Ising sawtooth chain, with J₁, J₂, J₃ and h

Each cell of an infinite sawtooth chain has spins a and b, each ±1. A prime marks a spin of the previous cell. The energy is the sum over cells of w = J₁aa′ + J₂(ab + ab′) + J₃aa′b′ − h(a + b). Bound the least energy per cell, E₀, over all sequences, for (J₁, J₂, J₃, h) = (5, 3, 1, 15), (4, 2, −3, 1) and (−4, 9, −6, 14).

Write a cell (a, b) as U = ++, X = +−, Y = −+ or D = −−. A sequence is a walk v → v′ on 4 states, the last cell, and w(x) is the cost of appending x. For any function u, u(v′) − u(v) telescopes, so E₀ ≥ min [w + u(v′) − u(v)] over all steps. Any cycle's mean cost is an upper bound, and the best u reaches the minimum mean cycle.

For (5, 3, 1, 15), no step is cheaper than appending U to D, so E₀ ≥ −5 + 1 − 30 = −34. Howard's policy iteration chooses one step p from each state, at first the cheapest. It keeps the best cycle, reroutes the states that miss it, and solves u(v) = w − (cycle mean) + u(v′) along p. The next round takes the steps of least w + u(v′). The table gives each round's p, after rerouting, and its u.

v | w(U) | w(X) | w(Y) | w(D) | p₁ | u₁ | p₂ | u₂
U | −18 | 6 | −12 | 24 | U | 0 | Y | 0
X | −26 | −2 | −4 | 32 | U | −8 | U | −5
Y | −30 | −6 | 0 | 36 | U | −12 | U | −9
D | −34 | −10 | 4 | 40 | U | −16 | U | −13

Gaps are relative to the full range of the energy per cell, from the minimum to the maximum mean cycle, 61.
Round 1: repeating (U) gives E₀ ≤ −18. The worst step, U → Y, gives E₀ ≥ −12 − 12 = −24, a gap of 9.8%.
Round 2: repeating (YU) gives E₀ ≤ −21. Take u = u₂. Then no excess Δ = w + u(v′) − u(v) + 21 is negative:

v | u | Δ(U) | Δ(X) | Δ(Y) | Δ(D)
U | 0 | 3 | 22 | 0 | 32
X | −5 | 0 | 19 | 13 | 45
Y | −9 | 0 | 19 | 21 | 53
D | −13 | 0 | 19 | 29 | 61

Δ vanishes along Y → U → Y, which repeats (UY), so E₀ = −J₁ − J₃ − h = −21. No other cycle ties. A cheapest fault, …(UY) UUY (UY)…, pays 3 on U → U. Now vary J₂ alone. As E₀ is concave, certificates at the crossings and limits (not shown) prove the whole table.

a ground state | E₀ | range
(U) | 2J₂ − 24 | J₂ ≤ 3/2
(UY) | −21 | 3/2 ≤ J₂ ≤ 25/2
(X) | 4 − 2J₂ | J₂ ≥ 25/2

For (4, 2, −3, 1), no step is cheaper than appending X to D, so E₀ ≥ −4 − 4 − 3 = −11.

v | w(U) | w(X) | w(Y) | w(D) | p₁ | u₁ | p₂ | u₂
U | 3 | 1 | −5 | 1 | Y | −2 | D | 2
X | 5 | 3 | −7 | −1 | Y | −4 | D | 0
Y | 1 | −1 | −3 | 3 | Y | 0 | D | 4
D | −9 | −11 | 7 | 13 | X | −12 | X | −5

Gaps are relative to the full range, 19.
Round 1: repeating (Y) gives E₀ ≤ −3. A worst step, U → D, gives E₀ ≥ 1 − 12 + 2 = −9, a gap of 32%.
Round 2: repeating (DX) gives E₀ ≤ −6. Take u = u₂. Then no excess Δ = w + u(v′) − u(v) + 6 is negative:

v | u | Δ(U) | Δ(X) | Δ(Y) | Δ(D)
U | 2 | 9 | 5 | 3 | 0
X | 0 | 13 | 9 | 3 | 0
Y | 4 | 5 | 1 | 3 | 0
D | −5 | 4 | 0 | 22 | 19

Δ vanishes along D → X → D, which repeats (XD), so E₀ = J₃ + h − J₁ = −6. No other cycle ties. A cheapest fault, …(XD) XYD (XD)…, pays 3 on X → Y. Now vary J₂ alone.

a ground state | E₀ | range
(U) | 2J₂ − 1 | J₂ ≤ −5/2
(XD) | −6 | −5/2 ≤ J₂ ≤ 7/2
(Y) | 1 − 2J₂ | J₂ ≥ 7/2

For (−4, 9, −6, 14), no step is cheaper than appending U to D, so E₀ ≥ 4 − 6 − 28 = −30.

v | w(U) | w(X) | w(Y) | w(D) | p₁ | u₁
U | −20 | −10 | −8 | 38 | Y | 20
X | −26 | −16 | −2 | 44 | U | 22
Y | 0 | 10 | −28 | 18 | Y | 0
D | −30 | −20 | 2 | 48 | U | 18

Round 1: repeating (Y) gives E₀ ≤ −28. Take u = u₁. Then no excess Δ = w + u(v′) − u(v) + 28 is negative:

v | u | Δ(U) | Δ(X) | Δ(Y) | Δ(D)
U | 20 | 8 | 20 | 0 | 64
X | 22 | 0 | 12 | 4 | 68
Y | 0 | 48 | 60 | 0 | 64
D | 18 | 0 | 12 | 12 | 76

Δ vanishes along Y → Y, which repeats (Y), so E₀ = J₁ − 2J₂ + J₃ = −28. No other cycle ties. A cheapest fault, …(Y) UY (Y)…, pays 48 on Y → U. Now vary h ≥ 0 alone.

a ground state | E₀ | range
(Y) | −28 | 0 ≤ h ≤ 18
(U) | 8 − 2h | h ≥ 18